A one-dimensional mixture of three Bose gases and one Fermi gas with contact repulsion

Spinless particles fill an infinite line, with ħ = 1, total density 1 and pair potentials λc δ(x − x′). We bound the ground-state energy per particle, E, at λ = 0.02, 0.2, 1 and 2.

Species | Density | Mass | c with A | c with B | c with C | c with D
A (boson) | 0.1 | 1 | 6 | 3 | 0 | 0
B (boson) | 0.4 | 1 | 3 | 4 | 2 | 1
C (boson) | 0.2 | 1 | 0 | 2 | 8 | 2
D (fermion) | 0.3 | 1 | 0 | 1 | 2 | –

Bounds on E and e(γ) are rounded outwards (lower ones down, upper ones up). Gaps come from the printed numbers.

A Lieb–Liniger gas of density n, inverse mass μ and coupling g has the energy density μn³e(γ)/2, with γ = g/(μn). Here e rises from γ at weak coupling to π²/3, and is enclosed from its integral equation, at the unrounded γ. The lowest state of any symmetry is bosonic, so this is a lower bound for any set of species that share μ and g. Split H into such pieces, where the μ's of those that hold a species add to at most its 1/mass, and the g's of those that hold a pair to at most its λc. The pieces' energies add to a lower bound. Like fermions never meet, so their coupling counts as ∞.

λ | Piece | n | μ | g | γ | e(γ) ≥ | Energy
0.02 | BCD | 0.9 | 0.025 | 0.02 | 0.889 | 0.5835 | 0.00532
0.02 | AB | 0.5 | 0.66 | 0.04 | 0.121 | 0.1042 | 0.00430
0.02 | BC | 0.6 | 0.315 | 0.02 | 0.106 | 0.09193 | 0.00313
0.02 | CD | 0.5 | 0.011 | 0.02 | 3.64 | 1.506 | 0.00104
0.02 | A | 0.1 | 0.34 | 0.08 | 2.35 | 1.166 | 0.00020
0.02 | C | 0.2 | 0.649 | 0.1 | 0.770 | 0.5212 | 0.00135
0.02 | D | 0.3 | 0.964 | ∞ | ∞ | 3.289 | 0.04280
So E ≥ 0.0581. Unused coupling: AB 0.02.
0.2 | BCD | 0.9 | 0.19 | 0.2 | 1.17 | 0.7194 | 0.0498
0.2 | AB | 0.5 | 0.54 | 0.4 | 1.48 | 0.8546 | 0.0288
0.2 | BC | 0.6 | 0.266 | 0.2 | 1.25 | 0.7571 | 0.0217
0.2 | CD | 0.5 | 0.093 | 0.2 | 4.30 | 1.644 | 0.0096
0.2 | A | 0.1 | 0.46 | 0.8 | 17.4 | 2.653 | 0.0006
0.2 | C | 0.2 | 0.451 | 1 | 11.1 | 2.382 | 0.0043
0.2 | D | 0.3 | 0.717 | ∞ | ∞ | 3.289 | 0.0318
So E ≥ 0.146. Unused coupling: AB 0.2.
1 | BCD | 0.9 | 0.42 | 1 | 2.65 | 1.254 | 0.1920
1 | AB | 0.5 | 0.34 | 2 | 11.8 | 2.421 | 0.0514
1 | BC | 0.6 | 0.239 | 1 | 6.97 | 2.039 | 0.0526
1 | CD | 0.5 | 0.341 | 1 | 5.87 | 1.900 | 0.0405
1 | A | 0.1 | 0.66 | 4 | 60.6 | 3.083 | 0.0010
1 | D | 0.3 | 0.239 | ∞ | ∞ | 3.289 | 0.0106
So E ≥ 0.348. Unused coupling: AB 1, CC 5.
2 | BCD | 0.9 | 0.55 | 2 | 4.04 | 1.5926 | 0.3193
2 | AB | 0.5 | 0.27 | 4 | 29.6 | 2.8888 | 0.0487
2 | BC | 0.6 | 0.177 | 2 | 18.8 | 2.6946 | 0.0515
2 | CD | 0.5 | 0.27 | 2 | 14.8 | 2.5647 | 0.0433
2 | A | 0.1 | 0.73 | 8 | 110 | 3.1730 | 0.0012
2 | C | 0.2 | 0.003 | 10 | 16700 | 3.2884 | 0.00004
2 | D | 0.3 | 0.18 | ∞ | ∞ | 3.2898 | 0.0080
So E ≥ 0.472. Unused coupling: AB 2.

From above, a group of species shares one Lieb–Liniger wavefunction, with μ averaged over its particles and g over its pairs. Groups that overlap are independent, and add the mean field λc n n′ for each two of their species. Separate domains divide the line; n is then the density inside one, and its energy is weighted by its share.

λ | Group | Domain (share) | n | μ | g | γ | e(γ) ≤ | Energy
0.02 | AB | 1 (1) | 0.5 | 1 | 0.0752 | 0.150 | 0.1272 | 0.00795
0.02 | C | 1 (1) | 0.2 | 1 | 0.16 | 0.800 | 0.5372 | 0.00215
0.02 | D | 1 (1) | 0.3 | 1 | ∞ | ∞ | 3.290 | 0.04442
Mean field adds 0.00800, so E ≤ 0.0626.
0.2 | AB | 1 (1) | 0.5 | 1 | 0.752 | 1.50 | 0.8640 | 0.0540
0.2 | C | 1 (1) | 0.2 | 1 | 1.6 | 8.00 | 2.147 | 0.0086
0.2 | D | 1 (1) | 0.3 | 1 | ∞ | ∞ | 3.290 | 0.0444
Mean field adds 0.0800, so E ≤ 0.187.
1 | A | 1 (0.29) | 10/29 | 1 | 6 | 17.4 | 2.655 | 0.0158
1 | C | 1 (0.29) | 20/29 | 1 | 8 | 11.6 | 2.413 | 0.1148
1 | B | 2 (0.71) | 40/71 | 1 | 4 | 7.10 | 2.054 | 0.1304
1 | D | 2 (0.71) | 30/71 | 1 | ∞ | ∞ | 3.290 | 0.0881
Mean field adds 0.1690, so E ≤ 0.519.
2 | A | 1 (0.28) | 5/14 | 1 | 12 | 33.6 | 2.933 | 0.0187
2 | C | 1 (0.28) | 5/7 | 1 | 16 | 22.4 | 2.777 | 0.1417
2 | B | 2 (0.72) | 5/9 | 1 | 8 | 14.4 | 2.549 | 0.1573
2 | D | 2 (0.72) | 5/12 | 1 | ∞ | ∞ | 3.290 | 0.0857
Mean field adds 0.3333, so E ≤ 0.737.

Method | λ = 0.02 | λ = 0.2 | λ = 1 | λ = 2
E ≥, pieces of one species (0.04 s per λ) | 0.0521 | 0.087 | 0.131 | 0.145
E ≥, pieces of up to two species (0.08 s) | 0.0571 | 0.137 | 0.302 | 0.384
E ≥, pieces of up to three species (0.09 s) | 0.0581 | 0.146 | 0.348 | 0.472
E ≥, pieces of up to four species (0.09 s) | 0.0581 | 0.146 | 0.348 | 0.472
E ≤, all independent | 0.0626 | 0.192 | 0.652 | 1.186
E ≤, one group | 1.6450 | 1.645 | 1.645 | 1.645
E ≤, all apart | 0.1693 | 0.524 | 1.055 | 1.277
E ≤, best grouping | 0.0626 | 0.187 | 0.519 | 0.737
best gap/upper bound | 7.2% | 22% | 33% | 36%